Raising a lower bound with many small moment matrices: 4 electrons in 4 orbitals of CoH₂F₃²⁻ with its Co–H3 bond stretched to 2.60 Å

CoH₂F₃²⁻, trigonal bipyramidal at the metal, with its Co–H3 bond stretched from 1.55 to 2.60 Å. Bond lengths in Å: Co–H2 1.55. We keep 4 electrons in 4 delocalized RHF/def2-SVP orbitals, named by their main parts, and freeze the other 54. Filled in the mean field: 1 = σ(Co–H2), 2 = s(H3). Empty: 3 = σ*(Co–H2) − sd(Co), 4 = σ*(Co–H2) + sd(Co).

Let a_p and b_p remove an up and a down electron from orbital p, and E_pq = a_p†a_q + b_p†b_q. Then H = Σ h_pq E_pq + ½ Σ (pq|rs) (E_pq E_rs − δ_qr E_ps) is defined by these rounded integrals, with h_pq = h_qp and (pq|rs) = (qp|rs) = (rs|pq). Any others are set to zero. That can drop small repulsion integrals, apart from their mean field, which we add to h. With that and the rounding, this H is only a model of the active space. Energies are in millihartree.
h11 = −985, h22 = −704, h33 = −710, h44 = −332, h12 = 11, h13 = −42, h14 = 39, h23 = −25, h24 = 24, h34 = −90
(11|11) = 547, (11|22) = 163, (11|33) = 457, (11|44) = 296, (22|22) = 463, (22|33) = 208, (22|44) = 242, (33|33) = 675, (33|44) = 322, (44|44) = 271
(12|12) = 11, (13|13) = 122, (14|14) = 36, (23|23) = 9, (24|24) = 38, (34|34) = 21
(11|12) = −43, (11|13) = −17, (11|14) = −60, (11|23) = 39, (11|24) = 33, (11|34) = 58, (22|12) = 32, (22|13) = 27, (22|14) = 6, (22|23) = −32, (22|24) = −76, (22|34) = 19, (33|12) = −3, (33|13) = 164, (33|14) = 15, (33|23) = 41, (33|24) = 32, (33|34) = 44, (44|13) = 23, (44|14) = −5, (44|23) = 9, (44|24) = 5, (44|34) = 15
(12|13) = 22, (12|14) = 14, (12|23) = −6, (12|24) = −8, (12|34) = −5, (13|14) = 48, (13|23) = 5, (13|24) = 2, (13|34) = −3, (14|23) = −3, (14|34) = −15, (23|24) = 15, (23|34) = 5

E₀ is the lowest energy of this finite-basis H for 4 electrons with total spin 0. ⟨H⟩ is linear in the moments γ_pq = ⟨E_pq⟩ and Γ(pq|rs) = ⟨E_pq E_rs⟩ − δ_qr γ_ps, the spin-free one- and two-electron reduced density matrices (RDMs). As H is real, we can take the state to be real, with γ_pq = γ_qp and Γ(pq|rs) = Γ(rs|pq) = Γ(qp|sr). Minimizing ⟨H⟩ over all values of the moments that meet a chosen set of necessary conditions is a semidefinite program, and gives a lower bound (the variational 2-RDM method, or bootstrap).

Our operators are the excitations E_pq, the triplet excitations M_pq = √6 b_p†a_q, the singlet pairs S_pq = b_q a_p + b_p a_q, the triplet pairs T_pq = √6 a_q a_p, the hole pairs S† and T†, and c_p = √2 a_p and c†. The square roots only clear fractions. Averaging a state over all directions of its spin leaves γ and Γ unchanged, so we always do so, for trial states too. Then γ and Γ determine the averages of our operators' products. Normal ordering gives
⟨M_pq†M_rs⟩ = 3δ_pr γ_qs − Γ(qp|rs) − 2Γ(qs|rp)
⟨S_pq†S_rs⟩ = Γ(pr|qs) + Γ(ps|qr)
⟨T_pq†T_rs⟩ = Γ(pr|qs) − Γ(ps|qr)
For holes, add 2δ_pq w_rs + 2δ_rs w_pq − δ_ps w_rq − δ_rq w_ps to each Γ(pq|rs), where w = δ − γ.

The N-representability conditions that we impose are:
- Sum rules, two for the number of electrons and one for the total spin: Σ γ_pp = 4, Σ_r Γ(pq|rr) = 3γ_pq and Σ_r Γ(pr|rq) = 0.
- Box bounds: 0 ≤ γ_pp ≤ 2, 0 ≤ Γ(pp|qq) ≤ 4, and any other γ is within ±1 and Γ within ±2.
- ⟨A†A⟩ ≥ 0 for each single operator A above.
- The square O†O has ⟨O†O⟩ ≥ 0 for every real combination O of the operators in a chosen basis, so that their moment matrix ⟨A†B⟩ is positive semidefinite. It has a block for each type of operator, and the constant 1 counts as type E. Complete blocks give the P (S, T), Q (S†, T†) and G (E, M) conditions.

This H is small enough to diagonalize, so we do that first. To make a trial state, we take the main kets of the exact lowest state, and optimize and round their amplitudes. This trial state, which we don't normalize, gives an upper bound. In its kets, pq creates the singlet pair a_p†b_q† + a_q†b_p†, and pp creates a_p†b_p†.
ψ = 500|11 22⟩ − 87|22 33⟩ + 40|13 22⟩ − 30|22 34⟩ − 18|11 44⟩ − 14|22 44⟩ − 8|11 34⟩ + 6|12 33⟩ + 4|14 23⟩ − 2|11 33⟩ − 2|14 33⟩ + 2|33 44⟩
Its energy is U ≈ −1767.792, and its correlation energy, counted from its first ket, is 30. The orbitals hold 1.91, 2.00, 0.08 and 0.01 electrons. By the gap we mean U minus the lower bound, and by a gain or loss a rise or fall of the lower bound. We also solve with complete blocks beforehand, and use that bound and E₀ to judge our progress and decide when to stop.

We start with these operators in the basis:
Complete blocks: E
The bound is then −1810.6.

Small matrices are cheaper than large ones, so instead of enlarging that basis we now choose small sets of operators of one type, and require each set's own moment matrix to be positive semidefinite. Sets may overlap. A step can start a new set, extend one, or merge two, and its cost is the number of new entries below the diagonal. At each step we look for moves that would rule out the current minimizer, and shortlist them by cheap estimates that use ψ. We try each candidate by solving again, and keep the one that gains most for its cost. Those that we show or work through are picked afterwards: the best of each sort of move, and a random sample of the others. Choices are made before rounding, and ties or very near ties are broken arbitrarily. Gains, losses and computed bounds follow from the rounded gaps, so a very small gain or loss shows as zero. Moments, matrix entries, weights and other diagnostics are each rounded from unrounded values, so they can disagree in the last digits, or show as zero when small. Numbers are computed in floating point unless they are called proved. Proved bounds are rounded outwards, and the windows between them come from the printed numbers, as do percentages. By the minimizer we mean the optimal moments, taken near their analytic centre if they aren't unique.

Steps 1 to 11, showing only what we keep:
step | gap | choice | cost | gain
1 | 42.8 | start {S11†, S33†} | 1 | 10.7
2 | 32.1 | start {S13, S33} | 1 | 5.9
3 | 26.16 | add S11 to {S13, S33} | 2 | 4.05
4 | 22.11 | start {S22†, S44†} | 1 | 2.08
5 | 20.03 | start {M33, M34} | 1 | 1.80
6 | 18.23 | start {M14, M31} | 1 | 1.99
7 | 16.24 | start {T23, T24} | 1 | 0.89
8 | 15.35 | add S24† to {S22†, S44†} | 2 | 1.48
9 | 13.87 | start {S22†, S23†} | 1 | 1.19
10 | 12.68 | add S34† to {S11†, S33†} | 2 | 1.55
11 | 11.13 | start {S11†, S13†} | 1 | 1.28

The dual solution is a certificate: it writes ⟨H⟩ as the bound plus nonnegative terms, such as weighted squares. A term's slack is its value in ψ, so the slacks add up to the gap and show where the bound, or ψ, falls short. In a tight certificate, an operator's square can therefore have a large weight only if the operator nearly annihilates ψ. A certificate's split into squares isn't unique, so squares that we quote in different places can come from different splits.

Step 12. The gap is 9.85. We try 20 candidates, and show 6.
Terms with most slack, taking at most one from each block: the square of E11 − 0.7 E14 + 0.69 E24 − 1.99 + … with weight 80 has 4.4; the square of S13† − 0.45 S11† with weight 72 has 1.0.
The off-diagonal moments that lower the minimizer's energy most, relative to ψ, are Γ(23|24) = −0.18 (−0.03 in ψ; coefficient 30 in ⟨H⟩, counting every term with this moment), Γ(14|14) = −0.16 (−0.05 in ψ; coefficient 36 in ⟨H⟩), Γ(22|23) = 0.05 (0.00 in ψ; coefficient −64 in ⟨H⟩) and Γ(13|33) = −0.035 (−0.027 in ψ; coefficient 328 in ⟨H⟩).
candidate | a violated O | ⟨O†O⟩ | in ψ | cost | gain
merge {S22†, S24†, S44†} and {S22†, S23†} | S22† − 0.4 S23† + 0.07 S44† | −0.016 | 0.0074 | 2 | 0.67
add S34† to {S22†, S23†} | S22† + 0.2 S34† | −0.050 | 0.061 | 2 | 1.01
start {M11, M14} | M14 + 0.9 M11 | −0.11 | 0.007 | 1 | 0.52
start {M22, M23} | M23 + 0.5 M22 | −0.039 | 0.0027 | 1 | 0.27
start {M23, M42} | M23 − 0.1 M42 | −0.052 | 0.045 | 1 | 0.39
start {S13†, S22†} | S22† − 0.9 S13† | −0.089 | 0.033 | 1 | 0.11
We start {M11, M14}.

Step 13. The gap is 9.33. We try 23 candidates, and show 7.
The minimizer has Γ(22|22) = 1.92 (2.00 in ψ) and Γ(22|23) = 0.05 (0.00 in ψ; coefficient −64 in ⟨H⟩). For A = S22†, B = S23† and C = S44†,
⟨A†A⟩ = 4 − 4γ22 + 2Γ(22|22) = 0.024
⟨A†B⟩ = −2γ23 + 2Γ(22|23) = 0.044, ⟨B†B⟩ = 2 − γ22 − γ33 + Γ(22|33) + Γ(23|32) = 0.079
⟨A†C⟩ = 2Γ(24|24) = −0.267, ⟨B†C⟩ = 2Γ(24|34) = 0.00, ⟨C†C⟩ = 4 − 4γ44 + 2Γ(44|44) = 3.92
So O = A − 0.5B + 0.1C has ⟨O†O⟩ = −0.014, against 0.019 in ψ.
candidate | a violated O | ⟨O†O⟩ | in ψ | cost | gain
merge {S11†, S33†, S34†} and {S11†, S13†} | S13† − 0.6 S11† − 0.1 S34† | −0.012 | 0.015 | 2 | 1.02
add S23† to {S22†, S24†, S44†} | S22† − 0.5 S23† + 0.1 S44† | −0.014 | 0.019 | 3 | 0.70
add S34† to {S22†, S24†, S44†} | S22† + 0.2 S34† | −0.047 | 0.061 | 3 | 1.42
add S13† to {S11†, S33†, S34†} | S13† − 0.6 S11† − 0.1 S34† | −0.012 | 0.015 | 3 | 1.02
add S44† to {S11†, S33†, S34†} | S11† + 0.2 S33† + 0.1 S34† + 0.1 S44† | −0.030 | 0.025 | 3 | 1.17
start {S22, S34} | S34 + 0.1 S22 | −0.023 | 0.043 | 1 | 0.20
start {S12†, S22†} | S12† + 0.8 S22† | −0.053 | 0.0048 | 1 | 0.35
We merge {S11†, S33†, S34†} and {S11†, S13†}.

Step 14. The gap is 8.31. We try 21 candidates, and show 5.
Slack in each block or other part of the certificate, leaving out any that rounds to zero: E 6.5, M 0.3, S 0.1, S† 1.2, T 0.2.
candidate | a violated O | ⟨O†O⟩ | in ψ | cost | gain
merge {S22†, S24†, S44†} and {S22†, S23†} | S22† − 0.5 S23† + 0.07 S44† | −0.017 | 0.0076 | 2 | 0.60
add M41 to {M11, M14} | M14 − 0.1 M41 | −0.034 | 0.050 | 2 | 0.90
add S44† to {S11†, S13†, S33†, S34†} | S11† + 0.2 S33† + 0.1 S34† + 0.1 S44† | −0.040 | 0.025 | 4 | 1.51
start {M23, M42} | M23 − 0.1 M42 | −0.049 | 0.045 | 1 | 0.32
start {S22†, S33†, S34†} | S22† + 0.2 S34† + 0.1 S33† | −0.080 | 0.10 | 3 | 0.74
We add M41 to {M11, M14}.

Step 15. The gap is 7.41. We try 21 candidates, and show 8.
The minimizer has Γ(23|24) = −0.18 (−0.03 in ψ; coefficient 30 in ⟨H⟩) and Γ(22|22) = 1.94 (2.00 in ψ). For A = S22†, B = S34† and C = S33†,
⟨A†A⟩ = 4 − 4γ22 + 2Γ(22|22) = 0.019
⟨A†B⟩ = 2Γ(23|24) = −0.35, ⟨B†B⟩ = 2 − γ33 − γ44 + Γ(33|44) + Γ(34|43) = 1.88
⟨A†C⟩ = 2Γ(23|23) = −0.29, ⟨B†C⟩ = −2γ34 + 2Γ(33|34) = −0.05, ⟨C†C⟩ = 4 − 4γ33 + 2Γ(33|33) = 3.73
So O = A + 0.2B + 0.1C has ⟨O†O⟩ = −0.069, against 0.10 in ψ.
candidate | a violated O | ⟨O†O⟩ | in ψ | cost | gain
merge {S22†, S24†, S44†} and {S22†, S23†} | S22† − 0.5 S23† + 0.06 S44† | −0.016 | 0.0053 | 2 | 0.48
add S34 to {S11, S13, S33} | S34 + 0.8 S33 + 0.2 S11 | −0.056 | 0.0020 | 3 | 0.31
add S23† to {S22†, S24†, S44†} | S22† − 0.5 S23† + 0.06 S44† | −0.016 | 0.0053 | 3 | 0.48
add S34† to {S22†, S24†, S44†} | S22† + 0.2 S34† | −0.048 | 0.061 | 3 | 1.32
add S13† to {S22†, S23†} | S22† − 0.9 S13† | −0.056 | 0.033 | 2 | 0.03
start {S22†, S33†, S34†} | S22† + 0.2 S34† + 0.1 S33† | −0.069 | 0.10 | 3 | 0.61
start {S22†, S34†} | S22† + 0.2 S34† | −0.048 | 0.061 | 1 | 0.28
start {S22†, S34†, S44†} | S22† + 0.2 S34† + 0.1 S44† | −0.061 | 0.071 | 3 | 0.85
We add S34† to {S22†, S24†, S44†}.

Step 16. The gap is 6.09. We try 18 candidates, and show 8.
Slack by part: single operators 0.1, E 4.0, M 0.5, S 0.1, S† 1.2, T 0.2.
Terms with most slack: the square of E11 − 0.81 E21 + 0.7 E33 − 2 + … with weight 81 has 2.6; the square of S11† − 0.65 S13† + 0.13 S34† + 0.12 S33† with weight 71 has 0.6.
Off the diagonal, the energy is lowered most by Γ(22|23) = 0.05 (0.00 in ψ; coefficient −64 in ⟨H⟩), Γ(14|14) = −0.14 (−0.05 in ψ; coefficient 36 in ⟨H⟩), Γ(24|24) = −0.14 (−0.07 in ψ; coefficient 38 in ⟨H⟩) and Γ(22|24) = 0.015 (−0.001 in ψ; coefficient −152 in ⟨H⟩).
The minimizer has Γ(44|44) = 0.023 (0.004 in ψ) and Γ(34|44) = 0.011 (0.004 in ψ; coefficient 30 in ⟨H⟩). For A = M44 and B = M34,
⟨A†A⟩ = 3γ44 − 3Γ(44|44) = 0
⟨A†B⟩ = −3Γ(34|44) = −0.032, ⟨B†B⟩ = 3γ44 − 2Γ(33|44) − Γ(34|43) = 0.03
So O = A + 0.6B has ⟨O†O⟩ = −0.028, against 0.012 in ψ.
candidate | a violated O | ⟨O†O⟩ | in ψ | cost | gain
merge {S22†, S23†} and {S11†, S13†, S33†, S34†} | S22† + 0.7 S11† + 0.3 S13† + 0.3 S33† + 0.1 S34† | −0.24 | 0.10 | 8 | 0.90
merge {S22†, S23†} and {S22†, S24†, S34†, S44†} | S22† − 0.5 S23† − 0.2 S24† + 0.1 S44† + 0.05 S34† | −0.022 | 0.018 | 3 | 0.83
merge {S11†, S13†, S33†, S34†} and {S22†, S24†, S34†, S44†} | S22† + 0.7 S11† + 0.3 S33† − 0.1 S24† + 0.1 S44† | −0.23 | 0.15 | 9 | 2.09
add S22 to {S11, S13, S33} | S33 + 0.2 S11 + 0.1 S22 | −0.064 | 0.041 | 3 | 0.72
add S33† to {S22†, S23†} | S22† + 0.1 S33† | −0.045 | 0.042 | 2 | 0.56
add S44† to {S11†, S13†, S33†, S34†} | S11† + 0.2 S33† + 0.13 S34† + 0.07 S44† | −0.016 | 0.010 | 4 | 0.88
start {M23, M32} | M23 − 0.1 M32 | −0.10 | 0.056 | 1 | 0.42
start {M34, M44} | M44 + 0.6 M34 | −0.028 | 0.012 | 1 | 0.10
We start {M23, M32}.

Step 17. The gap is 5.67. We try 24 candidates, and show 7.
candidate | a violated O | ⟨O†O⟩ | in ψ | cost | gain
merge {S22†, S23†} and {S22†, S24†, S34†, S44†} | S22† − 0.6 S23† − 0.2 S24† + 0.1 S34† + 0.1 S44† | −0.024 | 0.026 | 3 | 0.83
merge {S11†, S13†, S33†, S34†} and {S22†, S24†, S34†, S44†} | S22† − 0.8 S13† − 0.3 S24† + 0.1 S44† | −0.072 | 0.040 | 9 | 1.67
add M31 to {M33, M34} | M34 − 0.6 M33 + 0.06 M31 | −0.014 | 0.0058 | 2 | 0.17
add M22 to {M23, M32} | M23 + 0.8 M22 | −0.037 | 0.0031 | 2 | 0.53
add S12† to {S22†, S23†} | S12† + 0.9 S22† − 0.6 S23† | −0.049 | 0.0068 | 2 | 0.15
add T12 to {T23, T24} | T24 − 0.4 T23 − 0.03 T12 | −0.0050 | 0.0019 | 2 | 0.17
start {M22, M23} | M23 + 0.8 M22 | −0.037 | 0.0031 | 1 | 0.21
We merge {S22†, S23†} and {S22†, S24†, S34†, S44†}.

Step 18. The gap is 4.84. We try 21 candidates, and show 6.
The minimizer has Γ(22|44) = 0.011 (0.017 in ψ), Γ(23|42) = −0.018 (−0.023 in ψ; coefficient 30 in ⟨H⟩), Γ(22|33) = 0.15, Γ(22|34) = 0.048, Γ(23|32) = −0.06 and Γ(24|42) = −0.009. For O = S24 − 0.3 S23,
⟨O†O⟩ = [Γ(22|44) + Γ(24|42)] + 0.09[Γ(22|33) + Γ(23|32)] − 0.6[Γ(22|34) + Γ(23|42)] = 0.0020 + 0.0081 − 0.0180 = −0.0079, against 0.0015 in ψ.
candidate | a violated O | ⟨O†O⟩ | in ψ | cost | gain
merge {S11†, S13†, S33†, S34†} and {S22†, S23†, S24†, S34†, S44†} | S22† − 0.8 S13† − 0.3 S24† − 0.2 S23† + 0.1 S44† | −0.069 | 0.039 | 12 | 1.94
add S22† to {S11†, S13†, S33†, S34†} | S22† − 0.9 S13† | −0.053 | 0.033 | 4 | 0.39
add S44† to {S11†, S13†, S33†, S34†} | S11† + 0.2 S33† + 0.1 S34† + 0.07 S44† | −0.015 | 0.011 | 4 | 0.93
start {S11, S22, S33} | S33 + 0.2 S11 + 0.07 S22 | −0.013 | 0.022 | 3 | 0.24
start {S23, S24} | S24 − 0.3 S23 | −0.0079 | 0.0015 | 1 | 0.11
start {S13†, S22†} | S22† − 0.9 S13† | −0.053 | 0.033 | 1 | 0.02
We add S44† to {S11†, S13†, S33†, S34†}.

Step 19. The gap is 3.91. We try 21 candidates, and show 8.
Slack by part: single operators 0.05, E 2.30, M 0.48, S 0.06, S† 0.83, T 0.19.
Off the diagonal, the energy is lowered most by Γ(22|24) = 0.022 (−0.001 in ψ; coefficient −152 in ⟨H⟩), Γ(24|24) = −0.13 (−0.07 in ψ; coefficient 38 in ⟨H⟩), Γ(13|33) = −0.033 (−0.027 in ψ; coefficient 328 in ⟨H⟩) and γ14 = −0.028 (−0.009 in ψ; coefficient 78 in ⟨H⟩).
The minimizer has Γ(22|44) = 0.011 (0.017 in ψ) and Γ(14|22) = −0.06 (−0.02 in ψ; coefficient 12 in ⟨H⟩). For A = T24, B = T23 and C = T12,
⟨A†A⟩ = Γ(22|44) − Γ(24|42) = 0.0184
⟨A†B⟩ = Γ(22|34) − Γ(23|42) = 0.065, ⟨B†B⟩ = Γ(22|33) − Γ(23|32) = 0.23
⟨A†C⟩ = Γ(12|24) − Γ(14|22) = 0.08, ⟨B†C⟩ = Γ(12|23) − Γ(13|22) = −0.42, ⟨C†C⟩ = Γ(11|22) − Γ(12|21) = 5.69
So O = A − 0.3B − 0.04C has ⟨O†O⟩ = −0.0073, against 0.0029 in ψ.
candidate | a violated O | ⟨O†O⟩ | in ψ | cost | gain
merge {M33, M34} and {M14, M31} | M34 − 0.5 M33 − 0.2 M14 + 0.07 M31 | −0.013 | 0.0071 | 4 | 0.16
merge {M14, M31} and {M11, M14, M41} | M11 + 0.1 M31 − 0.01 M41 | −0.0088 | 0.0047 | 2 | 0.27
add S33† to {S22†, S23†, S24†, S34†, S44†} | S22† + 0.07 S44† + 0.06 S33† + 0.06 S34† | −0.013 | 0.019 | 5 | 0.58
add S22† to {S11†, S13†, S33†, S34†, S44†} | S22† − 0.9 S13† | −0.054 | 0.033 | 5 | 0.57
add T12 to {T23, T24} | T24 − 0.3 T23 − 0.04 T12 | −0.0073 | 0.0029 | 2 | 0.26
add T14 to {T23, T24} | T24 − 0.7 T14 − 0.3 T23 | −0.013 | 0.0078 | 2 | 0.23
start {M11, M13, M21} | M11 + 0.7 M21 + 0.4 M13 | −0.053 | 0.010 | 3 | 0.29
start {M11, M21, M31} | M11 + 0.6 M21 + 0.1 M31 | −0.046 | 0.0075 | 3 | 0.34
We merge {M14, M31} and {M11, M14, M41}.

Step 20. The gap is 3.64. We try 20 candidates, and show 6.
candidate | a violated O | ⟨O†O⟩ | in ψ | cost | gain
merge {S22†, S23†, S24†, S34†, S44†} and {S11†, S13†, S33†, S34†, S44†} | S13† − S22† − 0.1 S11† + 0.002 S33† | −0.074 | 0.032 | 9 | 0.97
add M31 to {M33, M34} | M34 − 0.4 M33 + 0.04 M31 | −0.0058 | 0.0059 | 2 | 0.07
add T14 to {T23, T24} | T24 − 0.7 T14 − 0.3 T23 | −0.012 | 0.0078 | 2 | 0.21
start {M11, M21, M22} | M21 − 0.9 M22 + 0.8 M11 | −0.061 | 0.036 | 3 | 0.10
start {S12†, S22†} | S12† + 0.7 S22† | −0.025 | 0.0038 | 1 | 0.08
start {T13†, T14†, T23†} | T13† + 0.7 T23† + 0.3 T14† | −0.012 | 0.0078 | 3 | 0.21
We merge {S22†, S23†, S24†, S34†, S44†} and {S11†, S13†, S33†, S34†, S44†}.

Step 21. The gap is 2.668. We try 19 candidates, and show 6.
Terms with most slack: the square of E21 − 0.89 E11 − 0.61 E33 + 1.75 + … with weight 87 has 1.1; the square of S11† + 0.86 S22† − 0.48 S13† − 0.41 S24† + … with weight 63 has 0.5.
The minimizer has Γ(11|12) = 0.018 (0.000 in ψ; coefficient −86 in ⟨H⟩), Γ(12|22) = −0.017 (−0.003 in ψ; coefficient 64 in ⟨H⟩), γ22 = 1.978 (1.996 in ψ), γ11 = 1.911, γ12 = 0.001, Γ(11|11) = 1.897, Γ(11|22) = 3.786, Γ(12|21) = −1.897 and Γ(22|22) = 1.968. For O = M21 − 0.9 M22 + 0.8 M11,
⟨O†O⟩ = [3γ11 − 2Γ(11|22) − Γ(12|21)] + 0.81[3γ22 − 3Γ(22|22)] + 0.64[3γ11 − 3Γ(11|11)] − 1.8[3γ12 − 3Γ(12|22)] − 4.8Γ(11|12) + 1.44[Γ(11|22) + 2Γ(12|21)] = 0.058 + 0.024 + 0.027 − 0.097 − 0.086 − 0.012 = −0.086, against 0.036 in ψ.
candidate | a violated O | ⟨O†O⟩ | in ψ | cost | gain
add M12 to {M11, M14, M31, M41} | M11 + 0.2 M12 + 0.1 M31 | −0.0081 | 0.011 | 4 | 0.121
add M23 to {M11, M14, M31, M41} | M11 − 0.8 M23 + 0.1 M31 | −0.042 | 0.0036 | 4 | 0.125
add T14 to {T23, T24} | T24 − 0.8 T14 − 0.3 T23 | −0.016 | 0.0089 | 2 | 0.301
start {M11, M21, M22} | M21 − 0.9 M22 + 0.8 M11 | −0.086 | 0.036 | 3 | 0.312
start {S11†, S12†} | S12† − 0.2 S11† | −0.0076 | 0.0041 | 1 | 0.020
start {S12†, S22†} | S12† + 0.7 S22† | −0.038 | 0.0038 | 1 | 0.280
We start {S12†, S22†}.

Step 22. The gap is 2.388. We try 19 candidates, and show 8.
The minimizer has Γ(12|22) = −0.011 (−0.003 in ψ; coefficient 64 in ⟨H⟩) and Γ(22|22) = 1.982 (1.995 in ψ). For A = S12†, B = S22† and C = S11†,
⟨A†A⟩ = 2 − γ11 − γ22 + Γ(11|22) + Γ(12|21) = 0.011
⟨A†B⟩ = −2γ12 + 2Γ(12|22) = −0.0152, ⟨B†B⟩ = 4 − 4γ22 + 2Γ(22|22) = 0.021
⟨A†C⟩ = −2γ12 + 2Γ(11|12) = 0.021, ⟨B†C⟩ = 2Γ(12|12) = 0.026, ⟨C†C⟩ = 4 − 4γ11 + 2Γ(11|11) = 0.15
So O = A + 0.8B − 0.3C has ⟨O†O⟩ = −0.011, against 0.0076 in ψ.
candidate | a violated O | ⟨O†O⟩ | in ψ | cost | gain
merge {S11†, S13†, S22†, S23†, S24†, S33†, S34†, S44†} and {S12†, S22†} | S12† + 0.8 S22† + 0.6 S13† − 0.5 S11† | −0.026 | 0.0088 | 7 | 0.367
add M21 to {M11, M14, M31, M41} | M11 + 0.8 M21 + 0.1 M31 | −0.024 | 0.010 | 4 | 0.130
add S14† to {S11†, S13†, S22†, S23†, S24†, S33†, S34†, S44†} | S13† − 0.5 S11† + 0.5 S14† | −0.0067 | 0.0032 | 8 | 0.439
add S23† to {S12†, S22†} | S12† + 0.7 S22† − 0.6 S23† | −0.0045 | 0.0047 | 2 | 0.055
add T14 to {T23, T24} | T24 − 0.8 T14 − 0.3 T23 | −0.013 | 0.0089 | 2 | 0.204
start {M11, M21, M31} | M11 + 0.8 M21 + 0.1 M31 | −0.024 | 0.010 | 3 | 0.071
start {S23, S24} | S24 − 0.3 S23 | −0.0022 | 0.0015 | 1 | 0.014
start {T13†, T14†, T23†} | T13† + 0.8 T23† + 0.3 T14† | −0.013 | 0.0089 | 3 | 0.204
We add T14 to {T23, T24}.

Step 23. The gap is 2.184. We try 20 candidates, and show 7.
Slack by part: single operators 0.01, E 1.20, M 0.13, S 0.08, S† 0.55, T 0.21.
The minimizer has Γ(12|22) = −0.010 (−0.003 in ψ; coefficient 64 in ⟨H⟩) and Γ(22|22) = 1.982 (1.995 in ψ). For A = S12†, B = S22† and C = S11†,
⟨A†A⟩ = 2 − γ11 − γ22 + Γ(11|22) + Γ(12|21) = 0.008
⟨A†B⟩ = −2γ12 + 2Γ(12|22) = −0.013, ⟨B†B⟩ = 4 − 4γ22 + 2Γ(22|22) = 0.019
⟨A†C⟩ = −2γ12 + 2Γ(11|12) = 0.027, ⟨B†C⟩ = 2Γ(12|12) = 0.024, ⟨C†C⟩ = 4 − 4γ11 + 2Γ(11|11) = 0.15
So O = A + 0.7B − 0.3C has ⟨O†O⟩ = −0.014, against 0.0074 in ψ.
candidate | a violated O | ⟨O†O⟩ | in ψ | cost | gain
merge {S11†, S13†, S22†, S23†, S24†, S33†, S34†, S44†} and {S12†, S22†} | S12† + 0.7 S22† + 0.6 S13† − 0.5 S11† | −0.032 | 0.0092 | 7 | 0.280
add M31 to {M33, M34} | M34 − 0.4 M33 + 0.04 M31 | −0.0048 | 0.0059 | 2 | 0.036
add S14† to {S11†, S13†, S22†, S23†, S24†, S33†, S34†, S44†} | S13† + 0.6 S23† + 0.5 S14† − 0.4 S11† | −0.0057 | 0.0055 | 8 | 0.341
add S33† to {S12†, S22†} | S12† + 0.6 S22† + 0.03 S33† | −0.0040 | 0.0031 | 2 | 0.053
add S44† to {S12†, S22†} | S22† + 0.9 S12† + 0.06 S44† | −0.012 | 0.0047 | 2 | 0.107
start {M11, M13, M21} | M11 + 0.8 M21 + 0.4 M13 | −0.028 | 0.012 | 3 | 0.076
start {M11, M21, M31} | M11 + 0.8 M21 + 0.1 M31 | −0.027 | 0.010 | 3 | 0.067
We add S44† to {S12†, S22†}.

Steps 24 and 25, showing only what we keep:
step | gap | choice | cost | gain
24 | 2.077 | add S12 to {S11, S13, S33} | 3 | 0.140
25 | 1.937 | add M21 to {M11, M14, M31, M41} | 4 | 0.237

We stop here to keep the program small. We end with 7 sets and 52 entries, for which the bound is −1769.492 and the gap is 1.700:
set | loss if removed
M33, M34 | 0.000
M23, M32 | 0.000
M11, M14, M21, M31, M41 | 1.272
S11, S12, S13, S33 | 1.67
S11†, S13†, S22†, S23†, S24†, S33†, S34†, S44† | 14.09
S12†, S22†, S44† | 0.069
T14, T23, T24 | 0.119
Merging all the sets of each type would take 81 entries and leave a gap of 1.565.

Completing every block, which gives all of P, Q and G, would leave a gap of 0.285. Adding the T1 and T2 conditions as well, ⟨O†O + OO†⟩ ≥ 0 for every cubic O, would leave 0.044.

The sum-of-squares certificate for the conditions that we chose, rounded to rational numbers and verified in exact arithmetic, proves E₀ ≥ −1769.492. These are some of its main squares:
weight | operator | slack
128 | E14 + 0.41 E13 + 0.26 E21 − 0.23 E34 + … | 0.22
126 | S11† − 0.29 S13† + 0.15 S33† + 0.12 S34† + … | 0.22
68 | E21 − 0.62 E11 − 0.5 E33 + 1.19 + … | 0.35
52 | S13 + 0.94 S33 + 0.08 S11 + 0.04 S12 | 0.07
44 | M11 + 0.35 M14 + 0.19 M21 + 0.06 M31 + … | 0.09
36 | E13 + 0.86 E33 + 0.81 E11 − 1.79 + … | 0.08
Since E14 takes an electron from the nearly empty σ*(Co–H2) + sd(Co), it nearly annihilates ψ, and its square averages to only 0.0089 there.
To see why S11† and S33† go together, note that S11†|22 33⟩ = S33†|11 22⟩. These kets have amplitudes −87 and 500 in ψ, so they cancel in S11† + 0.17 S33†. Its square averages to 0.030 in ψ, against 0.15 for S11† alone.
The sum E11 + E33 counts the electrons in σ(Co–H2) and σ*(Co–H2) − sd(Co) together, and that number fluctuates much less than its parts: its variance is 0.011 in ψ, against 0.15 for E11 alone.

With the trial state, we have proved −1769.492 ≤ E₀ ≤ −1767.792, a window of 1.700, or 5.7% of ψ's correlation energy. Our earlier diagonalization gave E₀ ≈ −1767.837, so the lower bound is off by 1.655 and the upper by 0.045.